Is there a gap in a chain of 3 species with biased exchange?

Each site of an infinite chain has the states |0⟩, |1⟩, |2⟩, and H = Σhᵢ, where hᵢ acts on 2 consecutive sites as P₁ + P₂ + P₃ + P₄, with orthogonal projectors on
P₁: 3|01⟩ − |10⟩
P₂: 3|02⟩ − |20⟩
P₃: |12⟩ − 2|21⟩
P₄: the span of |11⟩, |22⟩
Bound Δ, the infimum of the positive spectrum over all finite defects and domain walls between zero-energy states.

All bounds are rounded outwards (lower ones down, upper ones up). The percentage width comes from the printed bounds, as does the percentage after “at least”, which is rounded down.

The moves conserve the counts N(1) and N(2). Up to period 3, the repeating pattern on which no term acts is 0.

Upper bounds. H maps a finite defect in such patterns only to other shapes and positions of it, and any positive level among these is at least Δ (z is the Bloch phase per step, tried at ±1). A search of hundreds of defects for low levels gave this example:
- …000 1 000… only hops, in steps of 1. On it 10H = 10 − 3z − 3z⁻¹. At z = 1 this is 2/5.

On 3 sites, h₁+h₂ splits the strings on which it acts into connected classes:
001 010 100 (and 1 more with this spectrum): [[9,−3,0], [−3,10,−3], [0,−3,1]]/10, eigenvalues 0, 7/10, 13/10
011 101 110 (and 1 more with this spectrum): [[19,−3,0], [−3,10,−3], [0,−3,11]]/10, eigenvalues 7/10, 13/10, 2
012 021 102 120 201 210: [[11,−4,−3,0,0,0], [−4,17,0,0,−3,0], [−3,0,10,−3,0,0], [0,0,−3,3,0,−4], [0,−3,0,0,10,−3], [0,0,0,−4,−3,9]]/10, eigenvalues 0, 7/10 (×2), 13/10 (×2), 2
111 (and 1 more with this spectrum): 2
112 121 211 (and 1 more with this spectrum): [[6,−2,0], [−2,5,−2], [0,−2,9]]/5, eigenvalues 3/5, 7/5, 2

A short certificate, checked exactly, is M = {h₁,h₂} + ΣᵢΣ_P aᵢ(P) Pᵢ ≥ 0, where h = ΣP:
projector | a₁, a₂ | 1 − Σa
P₁, P₂ | 1/2, 3/10 | 1/5
P₃, P₄ | 2/5, 2/5 | 1/5
The anticommutators have total weight 1 at distance 1, as in H², and farther terms commute and have products ≥ 0. So the translates of M add up to at most H² − (1/5)H, and Δ ≥ 1/5. On each class of connected states on which a term acts, M is
001 010 100 (and 1 more with this spectrum): [[27,−36,9], [−36,66,−18], [9,−18,5]]/100, characteristic polynomial x(5000x² − 4900x + 273), eigenvalues 0, 0.0593, 0.921
011 101 110 (and 1 more with this spectrum): [[265,−72,9], [−72,50,−42], [9,−42,63]]/100, characteristic polynomial 25000x³ − 94500x² + 65165x − 2277, eigenvalues 0.0369, 0.855, 2.89
012 021 102 120 201 210: [[89,−88,−48,9,12,0], [−88,221,12,0,−66,9], [−48,12,50,−18,0,12], [9,0,−18,15,12,−24], [12,−66,0,12,50,−36], [0,9,12,−24,−36,51]]/100, characteristic polynomial x(5000x² − 4900x + 273)(25000x³ − 94500x² + 65165x − 2277), eigenvalues 0, 0.0369, 0.0593, 0.855, 0.921, …
111 (and 1 more with this spectrum): 14/5
112 121 211 (and 1 more with this spectrum): [[22,−16,4], [−16,18,−22], [4,−22,58]]/25, eigenvalues 0, 28/25, 14/5

Lower bounds. Let εₘ be the least nonzero level of m consecutive terms with open ends. Terms more than 1 apart commute, so their products are ≥ 0, and ‖h‖ ≤ 1. Squaring the block and adding its translates, as Knabe did, then gives Δ ≥ (mεₘ − 1)/(m − 1). Gosset and Mozgunov's weights j(m + 1 − j) on the terms give (28/27)(ε₆ − 3/28) at m = 6. More flexibly, a semidefinite program makes Σᵢⱼhᵢhⱼ/(m − |i − j|) − γΣhᵢ/m + Y⊗1 − 1⊗Y ≥ 0 on the block, where Y acts on the excited states of m − 1 terms, within each class of strings that they connect. Over all translates Y cancels and only distant products are missing, so H² ≥ γH and Δ ≥ γ.
m | largest matrix | εₘ ≥ | in the class of | Knabe | Gosset–Mozgunov | unknowns in Y | γ | seconds
2 | 6 | 3/5 | 112 | 1/5 | 1/5 | 5 | 0.316 | 0.05
3 | 12 | 0.5073 | 0112 | 0.260 | 0.287 | 47 | 0.399999 | 0.09
4 | 30 | 0.4675 | 00112 | 0.29 | 0.318 | – | not run | 0.02
5 | 90 | 0.4469 | 000112 | 0.308 | 0.332 | – | not run | 0.2
6 | 210 | 0.4349 | 0000112 | 0.321 | 0.339 | – | not run | 0.2

What mattered at m = 3. Each version of that inequality is limited by a worst block state (uncertified), whose products at distance 0, 1, … add up to about the best γ, in units of its energy. With Y = 0 it has 32, 50, 18% of its energy on successive terms (averaged over degenerate states), whereas Y forces equal shares.
version | % of its energy in the leading parts of h | products by distance | γ
Y = 0 | P₄: 48, P₃: 32, P₁: 11, P₂: 9 | 1.000, −0.739, 0.001 | 0.261
no products beyond distance 1 | P₃: 55, P₄: 45 | 1.000, −0.654 | 0.345
full | P₁: 52, P₂: 48 | 1.000, −0.600, ≈0 | 0.399999

So 0.399999 ≤ Δ ≤ 2/5, a width of under 0.001% of the upper bound. The level ε₆ exceeds Δ by at least 8.7%.